A one-dimensional mixture of four Bose gases with contact repulsion

Spinless particles fill an infinite line, with ħ = 1, total density 1 and pair potentials λc δ(x − x′). We bound the ground-state energy per particle, E, at λ = 0.02, 0.1, 1 and 2.

Species | Density | Mass | c with A | c with B | c with C | c with D
A (boson) | 0.1 | 1 | 2 | 2 | 0 | 0
B (boson) | 0.1 | 1 | 2 | 5 | 4 | 1
C (boson) | 0.7 | 5 | 0 | 4 | 6 | 2
D (boson) | 0.1 | 1 | 0 | 1 | 2 | 4

Bounds on E and e(γ) are rounded outwards (lower ones down, upper ones up). Gaps come from the printed numbers.

A Lieb–Liniger gas of density n, inverse mass μ and coupling g has the energy density μn³e(γ)/2, with γ = g/(μn). Here e rises from γ at weak coupling to π²/3, and is enclosed from its integral equation, at the unrounded γ. The lowest state of any symmetry is bosonic, so this is a lower bound for any set of species that share μ and g. Split H into such pieces, where the μ's of those that hold a species add to at most its 1/mass, and the g's of those that hold a pair to at most its λc. The pieces' energies add to a lower bound.

λ | Piece | n | μ | g | γ | e(γ) ≥ | Energy
0.02 | BCD | 0.9 | 0.038 | 0.02 | 0.585 | 0.41688 | 0.005774
0.02 | AB | 0.2 | 0.68 | 0.02 | 0.147 | 0.12452 | 0.000339
0.02 | BC | 0.8 | 0.1 | 0.06 | 0.750 | 0.51023 | 0.013062
0.02 | CD | 0.8 | 0.032 | 0.02 | 0.781 | 0.52710 | 0.004318
0.02 | A | 0.1 | 0.32 | 0.02 | 0.625 | 0.44027 | 0.000070
0.02 | C | 0.7 | 0.03 | 0.02 | 0.952 | 0.61560 | 0.003167
0.02 | D | 0.1 | 0.93 | 0.04 | 0.430 | 0.32226 | 0.000150
So E ≥ 0.02688. Unused coupling: AB 0.02.
0.1 | BCD | 0.9 | 0.042 | 0.1 | 2.65 | 1.254 | 0.01920
0.1 | AB | 0.2 | 0.74 | 0.1 | 0.676 | 0.4691 | 0.00139
0.1 | BC | 0.8 | 0.1 | 0.3 | 3.75 | 1.531 | 0.03919
0.1 | CD | 0.8 | 0.033 | 0.1 | 3.79 | 1.539 | 0.01300
0.1 | A | 0.1 | 0.26 | 0.1 | 3.85 | 1.552 | 0.00020
0.1 | C | 0.7 | 0.025 | 0.1 | 5.71 | 1.878 | 0.00805
0.1 | D | 0.1 | 0.925 | 0.2 | 2.16 | 1.105 | 0.00051
So E ≥ 0.0815. Unused coupling: AB 0.1.
1 | BCD | 0.9 | 0.08 | 1 | 13.9 | 2.526 | 0.0737
1 | AB | 0.2 | 0.83 | 1.2 | 7.23 | 2.067 | 0.0069
1 | BC | 0.8 | 0.0873 | 2.8 | 40.1 | 2.985 | 0.0667
1 | CD | 0.8 | 0.0323 | 1 | 38.7 | 2.975 | 0.0246
1 | A | 0.1 | 0.17 | 0.8 | 47.1 | 3.027 | 0.0003
1 | C | 0.7 | 0.0004 | 1.2 | 4290 | 3.286 | 0.0002
1 | D | 0.1 | 0.8877 | 2 | 22.5 | 2.779 | 0.0012
So E ≥ 0.173. Unused coupling: AB 0.8, BC 0.2.
2 | BCD | 0.9 | 0.12 | 2 | 18.5 | 2.686 | 0.1175
2 | AB | 0.2 | 0.83 | 3.6 | 21.7 | 2.762 | 0.0092
2 | BC | 0.8 | 0.05 | 4.4 | 110 | 3.173 | 0.0406
2 | CD | 0.8 | 0.0265 | 2 | 94.3 | 3.154 | 0.0214
2 | A | 0.1 | 0.17 | 0.4 | 23.5 | 2.798 | 0.0002
2 | C | 0.7 | 0.0035 | 3.6 | 1470 | 3.280 | 0.0020
2 | D | 0.1 | 0.8535 | 4 | 46.9 | 3.026 | 0.0013
So E ≥ 0.192. Unused coupling: AB 0.4, BC 1.6.

From above, a group of species shares one Lieb–Liniger wavefunction, with μ averaged over its particles and g over its pairs. Groups that overlap are independent, and add the mean field λc n n′ for each two of their species. Separate domains divide the line; n is then the density inside one, and its energy is weighted by its share.

λ | Group | Domain (share) | n | μ | g | γ | e(γ) ≤ | Energy
0.02 | A | 1 (1) | 0.1 | 1 | 0.04 | 0.400 | 0.3030 | 0.000152
0.02 | B | 1 (1) | 0.1 | 1 | 0.1 | 1.00 | 0.6393 | 0.000320
0.02 | C | 1 (1) | 0.7 | 0.2 | 0.12 | 0.857 | 0.5673 | 0.019458
0.02 | D | 1 (1) | 0.1 | 1 | 0.08 | 0.800 | 0.5372 | 0.000269
Mean field adds 0.009000, so E ≤ 0.02920.
0.1 | A | 1 (0.82) | 5/41 | 1 | 0.2 | 1.64 | 0.9182 | 0.00068
0.1 | C | 1 (0.82) | 35/41 | 0.2 | 0.6 | 3.51 | 1.479 | 0.07545
0.1 | B | 2 (0.18) | 5/9 | 1 | 0.5 | 0.900 | 0.5893 | 0.00909
0.1 | D | 2 (0.18) | 5/9 | 1 | 0.4 | 0.720 | 0.4939 | 0.00762
Mean field adds 0.00556, so E ≤ 0.0984.
1 | A | 1 (0.76) | 5/38 | 1 | 2 | 15.2 | 2.580 | 0.0022
1 | C | 1 (0.76) | 35/38 | 0.2 | 6 | 32.6 | 2.922 | 0.1735
1 | B | 2 (0.24) | 5/12 | 1 | 5 | 12.0 | 2.435 | 0.0211
1 | D | 2 (0.24) | 5/12 | 1 | 4 | 9.60 | 2.282 | 0.0198
Mean field adds 0.0417, so E ≤ 0.259.
2 | A | 1 (0.73) | 10/73 | 1 | 4 | 29.2 | 2.884 | 0.0027
2 | C | 1 (0.73) | 70/73 | 0.2 | 12 | 62.6 | 3.090 | 0.1989
2 | B | 2 (0.27) | 10/27 | 1 | 10 | 27.0 | 2.855 | 0.0196
2 | D | 2 (0.27) | 10/27 | 1 | 8 | 21.6 | 2.761 | 0.0189
Mean field adds 0.0741, so E ≤ 0.315.

Method | λ = 0.02 | λ = 0.1 | λ = 1 | λ = 2
E ≥, pieces of one species (0.03 s per λ) | 0.02019 | 0.0584 | 0.107 | 0.112
E ≥, pieces of up to two species (0.08 s) | 0.02666 | 0.0799 | 0.159 | 0.169
E ≥, pieces of up to three species (0.09 s) | 0.02688 | 0.0815 | 0.173 | 0.192
E ≥, pieces of up to four species (0.09 s) | 0.02688 | 0.0815 | 0.173 | 0.192
E ≤, all independent | 0.02920 | 0.1035 | 0.558 | 1.013
E ≤, one group | 0.03286 | 0.1294 | 0.492 | 0.588
E ≤, all apart | 0.03890 | 0.1347 | 0.405 | 0.476
E ≤, best grouping | 0.02920 | 0.0984 | 0.259 | 0.315
best gap/upper bound | 7.9% | 17% | 33% | 39%